Sturmian bounds for He₂H₁₆¹⁹⁺ as a bicapped octagonal antiprism

Nuclei 1–8 (charge 1) are at height z = 0.24, 0.78 from the z axis, at azimuths 0°, 45°, …, 315°; nuclei 9–16 (charge 1) are at height z = −0.24, 0.78 from the z axis, at azimuths 22.5°, 67.5°, …, 337.5°; nucleus 17 (charge 2) is at (0,0,0.96); nucleus 18 (charge 2) is at (0,0,−0.96). They are held fixed. An electron in ℝ³, at distances r₁, …, r₁₈ from them, has H = −½Δ − 1/r₁ − … − 1/r₁₆ − 2/r₁₇ − 2/r₁₈ in atomic units. We enclose its ground energy E.

Bounds are rounded outwards (lower ones down, upper ones up), and the ratios Mv/v up for E's lower bound and down for its upper one. Gaps and percentages of −E come from the printed bounds.

The point group D₈d makes the sites within {1–16} and {17,18} equivalent. The table gives the distances Rᵢⱼ, the potential of the other charges Zⱼ, and ⟨H⟩ (rounded up) in each nucleus's own 1s orbital. Distances, overlaps and matrices are shown rounded, but used unrounded.
site | to 1–16 | to 17,18 | Σ Zⱼ/Rᵢⱼ | 1s energy
1 | 0.568 (×2), 0.597 (×2), 0.991 (×2), 1.10 (×2), 1.38 (×2), 1.44 (×2), 1.56, 1.60 (×2) | 1.06, 1.43 | 18.7 | −13.5
17 | 1.06 (×8), 1.43 (×8) | 1.92 | 14.2 | −15.7
Site 17 gives E ≤ −15.7, and merging all 20 units of charge gives E ≥ −200.

In the inner product of −½Δ + k²/2, k/rᵢ = Σₙ Pᵢₙ/n, where Pᵢₙ projects on the n² Sturmians of shell n about site i (hydrogen orbitals, all with exponent k). So H ≥ −k²/2 exactly when K = Σ ZᵢPᵢₙ/n is at most k (Birman–Schwinger). Past shell N, replacing 1/n by 1/(N+1) raises K and gives a lower bound on E, while replacing it by 0 gives an upper bound. As Σₙ Pᵢₙ = 1, either leaves a finite matrix.

For N = 1, K ≤ 10 + ½Σ ZᵢPᵢ₁, and that sum's nonzero eigenvalues are those of Mᵢⱼ = S(Rᵢⱼ)Zⱼ, with the overlap S(R) = (1+kR)e^(−kR). For a positive v, the top one lies between the least and greatest (Mv)ᵢ/vᵢ (Collatz–Wielandt). At k = 11.2, S(0.568) = 0.013, S(0.597) = 0.0096 and the rest are under 0.0005. Here are M, with its columns summed over equivalent sites, and a v:
M | 1–16 | 17,18 | v | Mv/v
1 | 1.045 | <0.001 | 1 | 1.046
17 | 0.001 | 2.000 | 1 | 2.001
So K ≤ 10 + 2.001/2 ≤ 11.2, and E ≥ −62.72.
For the upper bound, K ≥ Σ ZᵢPᵢ₁. At k = 3.5, S(0.568) = 0.409, S(0.597) = 0.382, S(0.991) = 0.139, S(1.06) = 0.115, S(1.10) = 0.102, S(1.38) = 0.046, S(1.43) = 0.040, S(1.44) = 0.039, S(1.56) = 0.027, S(1.60) = 0.024 and S(1.92) = 0.0093. Here are M, with its columns summed over equivalent sites, and a v:
M | 1–16 | 17,18 | v | Mv/v
1 | 3.312 | 0.310 | 3 | 3.518
17 | 1.239 | 2.019 | 2 | 3.877
So K reaches 3.518 ≥ 3.5, and E ≤ −6.125.

More shells, with k tuned, give these bounds in interval arithmetic. Only functions invariant under D₈d are needed, as the ground state is positive.
N | functions | tail 20/(N+1) | lower | upper | gap/(−E) | time
1 | 2 | 10 | −60.6 | −6.2 | 262% | 20 ms
2 | 7 | 20/3 | −32.1 | −10.7 | 103% | 20 ms
3 | 16 | 5 | −22.8 | −14.9 | 38% | 10 ms
4 | 30 | 4 | −21.2 | −18.2 | 14% | 20 ms
6 | 77 | 20/7 | −20.79 | −20.61 | 0.87% | 20 ms
8 | 156 | 20/9 | −20.763 | −20.729 | 0.16% | 40 ms
12 | 452 | 20/13 | −20.7558 | −20.7486 | 0.035% | 0.2 s
16 | 988 | 20/17 | −20.7543 | −20.7509 | 0.016% | 1.2 s
20 | 1838 | 20/21 | −20.7537 | −20.7517 | 0.0096% | 5.4 s
From N = 12 to 20 the gap falls like N^−2.5. The upper bound passes site 17's −15.7 by N = 4. An uncertified Ritz calculation in 594 Gaussians gives −20.7517.

A cut only misprices the weight beyond it. Here, uncertified, are the N = 20 trial state's weights ⟨Pᵢₙ⟩ in percent, the Gaussians' ⟨1/rᵢ⟩ = −∂E/∂Zᵢ, and the same derivative of the N = 2 lower bound.
site | n=1 | 2 | 3 | 4 | 5 | 6 | n>6 | ⟨1/rᵢ⟩ | at N=2
1 | 4.9 | 16.4 | 27.1 | 26.5 | 16.9 | 6.3 | 1.9 | 1.20 | 2.66
17 | 1.7 | 7.1 | 20.4 | 33.3 | 27.0 | 8.8 | 1.7 | 0.989 | 5.33
So ⟨−½Δ⟩ ≈ −20.75 + 16×1.20 + 4×0.989 ≈ 2.4. Cutting only some sites from 12 shells to 2 drops the lower bound from −20.76 to −28.23 for {1–16} (36% of −E) and −22.08 for {17,18} (6.4%).

Multiplying every length by t, at N = 12, with the nuclear repulsion U ≥ 177.9/t:
t | E | gap/(−E) | E + U at least
0.25 | [−63.4863, −63.4803] | 0.0095% | 648
0.5 | [−37.3981, −37.3922] | 0.016% | 318
0.75 | [−26.6536, −26.6472] | 0.024% | 210
1 | [−20.7558, −20.7486] | 0.035% | 157
1.25 | [−17.0183, −17.0103] | 0.047% | 125
1.5 | [−14.4341, −14.4250] | 0.063% | 104
2 | [−11.090, −11.077] | 0.12% | 77.8
E rises with t (Lieb–Simon), so each row's lower bound holds out to the next, starting from −200 at t = 0. That keeps E + U above He⁺'s −2 for all t ≤ 2.